Is Seidl's plan optimal for four electrons with a softened Coulomb repulsion?

On a continuous line, the unit cells from x = 0 to 11 have constant densities ρ = A 0.15, B 0.25, C 0.35, D 0.45, E 0.55, F 0.55, G 0.5, H 0.45, J 0.35, K 0.25, L 0.15. Pairs at distance d repel with w = 1/√(d² + 25). V is the least mean repulsion of any plan, a joint distribution of the 4 positions with density ρ.

Bounds on V are rounded outwards (lower ones down, upper ones up), and percentages come from the printed numbers. Numbers after “at least” are rounded down, and those after “within” up, as is the constant κ.

With ∫xρ = 21.95 and ∫x²ρ ≈ 147.23, the mean d² of a pair is at most (2/3)(147.23 − 481.8/4) ≈ 17.9, which would need a fixed centre of mass. As w is falling and convex in d², V ≥ 0.916.

The running totals of ρ are 0.15, 0.4, 0.75, 1.2, 1.75, 2.3, 2.8, 3.25, 3.6, 3.85, 4. Seidl's plan puts particles where they reach t, t + 1, t + 2 and t + 3, for t uniform in (0, 1), moving linearly through
t | positions | repulsion, at the unrounded positions
0 | 0, 3.56, 5.45, 7.44 | 0.940
0.15 | 1, 3.89, 5.73, 7.78 | 0.968
0.2 | 1.2, 4, 5.82, 7.89 | 0.972
0.25 | 1.4, 4.09, 5.91, 8 | 0.975
0.3 | 1.6, 4.18, 6, 8.14 | 0.978
0.4 | 2, 4.36, 6.2, 8.43 | 0.982
0.6 | 2.57, 4.73, 6.6, 9 | 0.982
0.75 | 3, 5, 6.9, 9.6 | 0.974
0.8 | 3.11, 5.09, 7, 9.8 | 0.971
0.85 | 3.22, 5.18, 7.11, 10 | 0.967
1 | 3.56, 5.45, 7.44, 11 | 0.939
Integrating over t gives V ≤ 0.970201. The plan would be optimal if w were convex in d, but w is concave below d ≈ 3.54. The tangent at d = 6.37 stays under w down to 0, and using it on that stretch makes w convex and gives V ≥ 0.935551. The two differ because neighbours come within 1.82.

A plan on cell centres becomes a continuous one, with the same distances, when all particles slide together across their cells. This one gives V ≤ 0.9663:
probability | cells | d | repulsion, rounded
0.05 | AEGH | 4, 6, 7, 2, 3, 1 | 0.1562 + 0.1280 + 0.1162 + 0.1857 + 0.1715 + 0.1961 = 0.9537
0.1 | AFFJ | 5, 5, 8, 0, 3, 3 | 0.1414 + 0.1414 + 0.1060 + 0.2000 + 0.1715 + 0.1715 = 0.9318
0.2 | BEGJ | 3, 5, 7, 2, 4, 2 | 0.1715 + 0.1414 + 0.1162 + 0.1857 + 0.1562 + 0.1857 = 0.9567
0.05 | BFFK | 4, 4, 8, 0, 4, 4 | 0.1562 + 0.1562 + 0.1060 + 0.2000 + 0.1562 + 0.1562 = 0.9308
0.05 | CEGJ | 2, 4, 6, 2, 4, 2 | 0.1857 + 0.1562 + 0.1280 + 0.1857 + 0.1562 + 0.1857 = 0.9975
0.2 | CEGK | 2, 4, 7, 2, 5, 3 | 0.1857 + 0.1562 + 0.1162 + 0.1857 + 0.1414 + 0.1715 = 0.9567
0.1 | CFFL | 3, 3, 8, 0, 5, 5 | 0.1715 + 0.1715 + 0.1060 + 0.2000 + 0.1414 + 0.1414 = 0.9318
0.2 | DDHH | 0, 4, 4, 4, 4, 0 | 0.2000 + 0.1562 + 0.1562 + 0.1562 + 0.1562 + 0.2000 = 1.0248
0.05 | DEFL | 1, 2, 7, 1, 6, 5 | 0.1961 + 0.1857 + 0.1162 + 0.1961 + 0.1280 + 0.1414 = 0.9635

For a lower bound, take any plan and round each coordinate up or down at random, independently and without bias, to a mesh of spacing h. That adds a variance of h²/6 on average, so if w″ ≤ κ the repulsion rises by at most κh²/6 for each pair, or κh² in all. Here w″ peaks at d² = 37.5, and κ = 0.00162 suffices. Whatever the plan, each cell's weight goes equally to its ends, giving node occupations m. So for any potential u on the nodes, the rounded plan costs at least the mesh bound, Σmu + min(repulsion − Σu), minimized over all their configurations. For h = 1, with an optimal u rounded:
x = 0, 1, 2, 3, 4, 5, 6, 7, 8, 9, 10, 11: m = 0.075, 0.2, 0.3, 0.4, 0.5, 0.55, 0.525, 0.475, 0.4, 0.3, 0.2, 0.075; u = 0.0022, 0.0394, 0.0797, 0.1182, 0.1484, 0.1621, 0.16, 0.1463, 0.1161, 0.0775, 0.0372, 0
Rounded down, Σmu is 0.47321 and the minimum is 0.48836, with particles at 0, 5, 6 and 8.

Finer meshes, with upper bounds from sliding plans across cells of side h (the best of which stands for V in gap/V), give
h | nodes | mesh bound | κh², rounded up | V ≥ | V ≤ | gap/V | time
1 | 12 | 0.9615 | 0.0017 | 0.9598 | 0.9663 | 0.67% | 0.02 s
1/2 | 23 | 0.96363 | 0.00041 | 0.96322 | 0.96490 | 0.17% | 0.03 s
1/4 | 45 | 0.96418 | 0.00011 | 0.96407 | 0.96450 | 0.045% | 0.2 s
1/8 | 89 | 0.964328 | 0.000026 | 0.964302 | 0.964404 | 0.011% | 2 s

In the finest mesh plan, particles can coincide, and the centre of mass has variance 0.13, against 0.57 in Seidl's. A particle's mean distance to its nearest neighbour, by its cell, is (uncertified)
cell | A | B | C | D | E | F | G | H | J | K | L
Seidl's plan | 3.22 | 2.63 | 2.18 | 1.91 | 1.85 | 1.88 | 1.86 | 2.00 | 2.25 | 2.65 | 3.22
mesh plan | 4.39 | 3.52 | 2.03 | 0.52 | 1.60 | 0.51 | 1.67 | 0.51 | 2.32 | 3.48 | 4.10

The best of these bounds are 0.964302 ≤ V ≤ 0.964404, so Seidl's plan is too high by at least 0.60%. Changing the range in w = 1/√(d² + s), and taking the better of the mesh h = 1/8 and the bounds from Seidl's plan:
s | V ≥ | V ≤ | Seidl's plan | which is
2.25 | 1.716658 | 1.716746 | 1.716746 | within 0.0052%, but not proved optimal
9 | 1.3193 | 1.3197 | 1.3218 | too high by at least 0.15%
64 | 0.67320 | 0.67325 | 0.67677 | too high by at least 0.52%
225 | 0.38573 | 0.38575 | 0.38674 | too high by at least 0.25%